Consistent marginals for the spin-1 XXZ J₁–J₂ chain with a field along x

Each site n ∈ ℤ has a spin Sₙ of length 1 (ħ = 1), and

H = Σₙ [SˣₙSˣₙ₊₁ + SʸₙSʸₙ₊₁ + 2 SᶻₙSᶻₙ₊₁ + 0.25 (SˣₙSˣₙ₊₂ + SʸₙSʸₙ₊₂) + 0.5 SᶻₙSᶻₙ₊₂ − 1.5 Sˣₙ].

Bound the ground-state energy per site, e, by requiring a cluster's density matrix to look translation invariant.

Gaps and percentages come from the printed, rounded numbers, unless stated otherwise.

On S₁S₂S₃, sharing each term equally among its copies gives

K = (1/2) (Sˣ₁Sˣ₂ + Sʸ₁Sʸ₂ + Sˣ₂Sˣ₃ + Sʸ₂Sʸ₃ + Sᶻ₁Sᶻ₃) + Sᶻ₁Sᶻ₂ + Sᶻ₂Sᶻ₃ + (1/4) (Sˣ₁Sˣ₃ + Sʸ₁Sʸ₃) − (1/2) (Sˣ₁ + Sˣ₂ + Sˣ₃),

whose translates add up to H. The lowest of the 27 levels of K is −2.2067. So e ≥ −2.207 (bounds are verified and rounded outwards). Averaged over translations, the true state has the same reduced density matrix (marginal) on S₁S₂ and S₂S₃, and minimizing ⟨K⟩ under that condition raises the bound to −1.948. To see what matters, each row below requires one more operator to have the same mean on all its copies in the cluster. Each was picked for its gain and simplicity, from up to 13 tried at that step.

operator | copies' means in the previous optimal density matrix | e ≥ | part of the full gain so far | lost if only this row is dropped (from unrounded values)
Sˣₙ | 0.64, −0.30, 0.64 | −1.977 | 89% | 1%
(Sᶻₙ)² | 0.911, 0.839, 0.911 | −1.964 | 94% | 1%
Sˣₙ(Sˣₙ₊₁)² | 0.091, 0.021 | −1.960 | 95% | 3%
(Sˣₙ)²Sˣₙ₊₁ | 0.042, 0.095 | −1.958 | 96% | 2%
(Sˣₙ)² | 0.606, 0.576, 0.606 | −1.954 | 98% | 2%
(Sᶻₙ)²(Sˣₙ₊₁)² | 0.488, 0.477 | −1.951 | 99% | 1%

The multipliers of these conditions add terms that cancel between translates. Rounded, they give the certificate

K′ = 0.5 (Sˣ₁Sˣ₂ + Sʸ₁Sʸ₂) + 0.5 (Sˣ₂Sˣ₃ + Sʸ₂Sʸ₃) + Sᶻ₁Sᶻ₂ + Sᶻ₂Sᶻ₃ + 0.25 (Sˣ₁Sˣ₃ + Sʸ₁Sʸ₃) + 0.5 Sᶻ₁Sᶻ₃ − 0.52 Sˣ₁ − 0.56 Sˣ₂ − 0.42 Sˣ₃ − 0.1 (Sᶻ₁)² − 0.04 (Sᶻ₂)² + 0.14 (Sᶻ₃)² + 0.28 Sˣ₁(Sˣ₂)² − 0.28 Sˣ₂(Sˣ₃)² − 0.18 (Sˣ₁)²Sˣ₂ + 0.18 (Sˣ₂)²Sˣ₃ + 0.14 (Sˣ₁)² − 0.62 (Sˣ₂)² + 0.48 (Sˣ₃)² + 0.38 (Sᶻ₁)²(Sˣ₂)² − 0.38 (Sᶻ₂)²(Sˣ₃)².

The lowest of the 27 levels of K′ is −1.9523. So e ≥ −1.953. The last row's −1.951 uses the multipliers before rounding, and the full −1.948 uses all the conditions, in separate certificates.

Matrix-product states of bond dimension χ give e ≤ −1.885 (χ = 2) and −1.893 (χ = 4 to 32). The best product state found has −1.705, so the correlation energy is about 0.188. The table's three lower bounds impose no condition, equal means for the terms of H, and equal marginals. The gap from the third to −1.893 is given relative to the correlation energy.

cluster | states | no condition | terms of H | marginals | gap | time
S₁S₂S₃ | 27 | −2.207 | −1.977 | −1.948 | 29% | 0.3 s
S₁…S₄ | 81 | −2.094 | −1.930 | −1.909 | 8.5% | 0.1 s

Hence −1.909 ≤ e ≤ −1.893. The lower bound comes from the marginals on S₁…S₄, by a separate certificate that is not printed. On S₁…S₄, operators outside H close 57% of the gap left at −1.930.

uncertified mean (a selection) | optimum on 3 spins | on 4 | trial state
SˣₙSˣₙ₊₁ + SʸₙSʸₙ₊₁ | −0.473 | −0.443 | −0.382
SᶻₙSᶻₙ₊₁ | −0.752 | −0.774 | −0.801
SˣₙSˣₙ₊₂ + SʸₙSʸₙ₊₂ | 0.199 | 0.157 | 0.127
SᶻₙSᶻₙ₊₂ | 0.726 | 0.717 | 0.757
Sˣₙ | 0.256 | 0.210 | 0.214
(Sᶻₙ)² | 0.848 | 0.872 | 0.889
Sˣₙ(Sˣₙ₊₁)² | 0.096 | 0.069 | 0.073
(Sˣₙ)²Sˣₙ₊₁ | 0.096 | 0.069 | 0.073

The optimum has entropy 0.73 bits on S₁S₂S₃ but 1.48 on S₁S₂, a drop that no translation-invariant state can have. On S₁…S₄ the drop is 0.25 bits.

With coefficient g on O = Sˣₙ, equal marginals within S₁…S₄ and freshly optimized trial states with χ ≤ 16 give:

g | e ≥ | e ≤ | product state | gap | ⟨O⟩ at the optimum | in the trial state
−0.375 | −1.772 | −1.750 | −1.513 | 9.3% | 0.023 | 0.046
−0.75 | −1.794 | −1.777 | −1.551 | 7.5% | 0.098 | 0.099
−1.5 | −1.909 | −1.893 | −1.705 | 8.5% | 0.210 | 0.214
−2.25 | −2.112 | −2.100 | −1.960 | 8.6% | 0.335 | 0.338
−3 | −2.417 | −2.405 | −2.318 | 14% | 0.477 | 0.478